Is Seidl's plan optimal for two electrons with a softened Coulomb repulsion?

On a continuous line, the unit cells from x = 0 to 12 have constant densities ρ = A 0.45, B 0.35, C 0.3, D 0.2, E 0.15, F 0.15, G 0.1, H 0.1, J 0.05, K 0.05, L 0.05, M 0.05. Pairs at distance d repel with w = 1/√(d² + 25). V is the least mean repulsion of any plan, a joint distribution of the 2 positions with density ρ.

Bounds on V are rounded outwards (lower ones down, upper ones up), and percentages come from the printed numbers. Numbers after “at least” are rounded down, and those after “within” up, as is the constant κ.

With ∫xρ = 7.1 and ∫x²ρ ≈ 43.07, the mean d² of a pair is at most 2(43.07 − 50.41/2) ≈ 35.7, which would need a fixed centre of mass. As w is falling and convex in d², V ≥ 0.128.

The running totals of ρ are 0.45, 0.8, 1.1, 1.3, 1.45, 1.6, 1.7, 1.8, 1.85, 1.9, 1.95, 2. Seidl's plan puts particles where they reach t and t + 1, for t uniform in (0, 1), moving linearly through
t | positions | repulsion, at the unrounded positions
0 | 0, 2.67 | 0.176
0.1 | 0.22, 3 | 0.175
0.3 | 0.67, 4 | 0.166
0.45 | 1, 5 | 0.156
0.6 | 1.43, 6 | 0.148
0.7 | 1.71, 7 | 0.137
0.8 | 2, 8 | 0.128
0.85 | 2.17, 9 | 0.118
0.9 | 2.33, 10 | 0.109
0.95 | 2.5, 11 | 0.101
1 | 2.67, 12 | 0.094
Integrating over t gives V ≤ 0.14816364. The plan would be optimal if w were convex in d, but w is concave below d ≈ 3.54. The tangent at d = 6.37 stays under w down to 0, and using it on that stretch makes w convex and gives V ≥ 0.14431599. The two differ because neighbours come within 2.67.

A plan on cell centres becomes a continuous one, with the same distances, when all particles slide together across their cells. This one gives V ≤ 0.14787:
probability | cells | d | repulsion, rounded
0.15 | AD | 3 | 0.17150
0.15 | AE | 4 | 0.15617
0.15 | AF | 5 | 0.14142
0.05 | BD | 2 | 0.18570
0.1 | BG | 5 | 0.14142
0.1 | BH | 6 | 0.12804
0.05 | BJ | 7 | 0.11625
0.05 | BK | 8 | 0.10600
0.1 | CC | 0 | 0.20000
0.05 | CL | 8 | 0.10600
0.05 | CM | 9 | 0.09713

For a lower bound, take any plan and round each coordinate up or down at random, independently and without bias, to a mesh of spacing h. That adds a variance of h²/6 on average, so if w″ ≤ κ the repulsion rises by at most κh²/6 for each pair. Here w″ peaks at d² = 37.5, and κ = 0.00162 suffices. Whatever the plan, each cell's weight goes equally to its ends, giving node occupations m. So for any potential u on the nodes, the rounded plan costs at least the mesh bound, Σmu + min(repulsion − Σu), minimized over all their configurations. For h = 1, with an optimal u rounded:
x = 0, 1, 2, 3, 4, 5, 6, 7, 8, 9, 10, 11, 12: m = 0.225, 0.4, 0.325, 0.25, 0.175, 0.15, 0.125, 0.1, 0.075, 0.05, 0.05, 0.05, 0.025; u = 0.07625, 0.091, 0.10279, 0.10667, 0.09327, 0.07852, 0.06377, 0.05038, 0.03859, 0.0268, 0.01656, 0.00769, 0
Rounded down, Σmu is 0.160186 and the minimum is −0.013352, with particles at 2 and 11.

Finer meshes, with upper bounds from sliding plans across cells of side h (the best of which stands for V in gap/V), give
h | nodes | mesh bound | κh²/6, rounded up | V ≥ | V ≤ | gap/V | time
1 | 13 | 0.14683 | 0.00027 | 0.14656 | 0.14787 | 0.89% | 0.01 s
1/2 | 25 | 0.14713 | 0.00007 | 0.14706 | 0.14743 | 0.25% | 0.01 s
1/4 | 49 | 0.147227 | 0.000017 | 0.147210 | 0.147290 | 0.054% | 0.02 s
1/8 | 97 | 0.1472431 | 0.0000043 | 0.1472388 | 0.1472600 | 0.014% | 0.03 s
1/16 | 193 | 0.1472483 | 0.0000011 | 0.1472472 | 0.1472522 | 0.0034% | 0.06 s
1/32 | 385 | 0.14724938 | 0.00000027 | 0.14724911 | 0.14725041 | 0.00088% | 0.2 s

In the finest mesh plan, particles can coincide, and the centre of mass has variance 2.0, against 2.7 in Seidl's. A particle's mean distance to its nearest neighbour, by its cell, is (uncertified)
cell | A | B | C | D | E | F | G | H | J | K | L | M
Seidl's plan | 3.19 | 4.86 | 6.02 | 3.06 | 3.67 | 4.29 | 4.93 | 5.64 | 6.42 | 7.25 | 8.08 | 8.92
mesh plan | 4.16 | 6.11 | 2.30 | 2.69 | 4.09 | 4.72 | 5.40 | 6.11 | 6.87 | 7.69 | 8.53 | 9.37

The best of these bounds are 0.14724911 ≤ V ≤ 0.14725041, so Seidl's plan is too high by at least 0.62%. Changing the range in w = 1/√(d² + s), and taking the better of the mesh h = 1/16 and the bounds from Seidl's plan:
s | V ≥ | V ≤ | Seidl's plan | which is
2.25 | 0.2245 | 0.2246 | 0.2246 | optimal, as the tangent at d = 1.91 leaves w unchanged at all its distances
9 | 0.189336 | 0.189345 | 0.189345 | within 0.0048%, but not proved optimal
64 | 0.10629 | 0.10630 | 0.10770 | too high by at least 1.3%
225 | 0.062761 | 0.062763 | 0.063390 | too high by at least 0.99%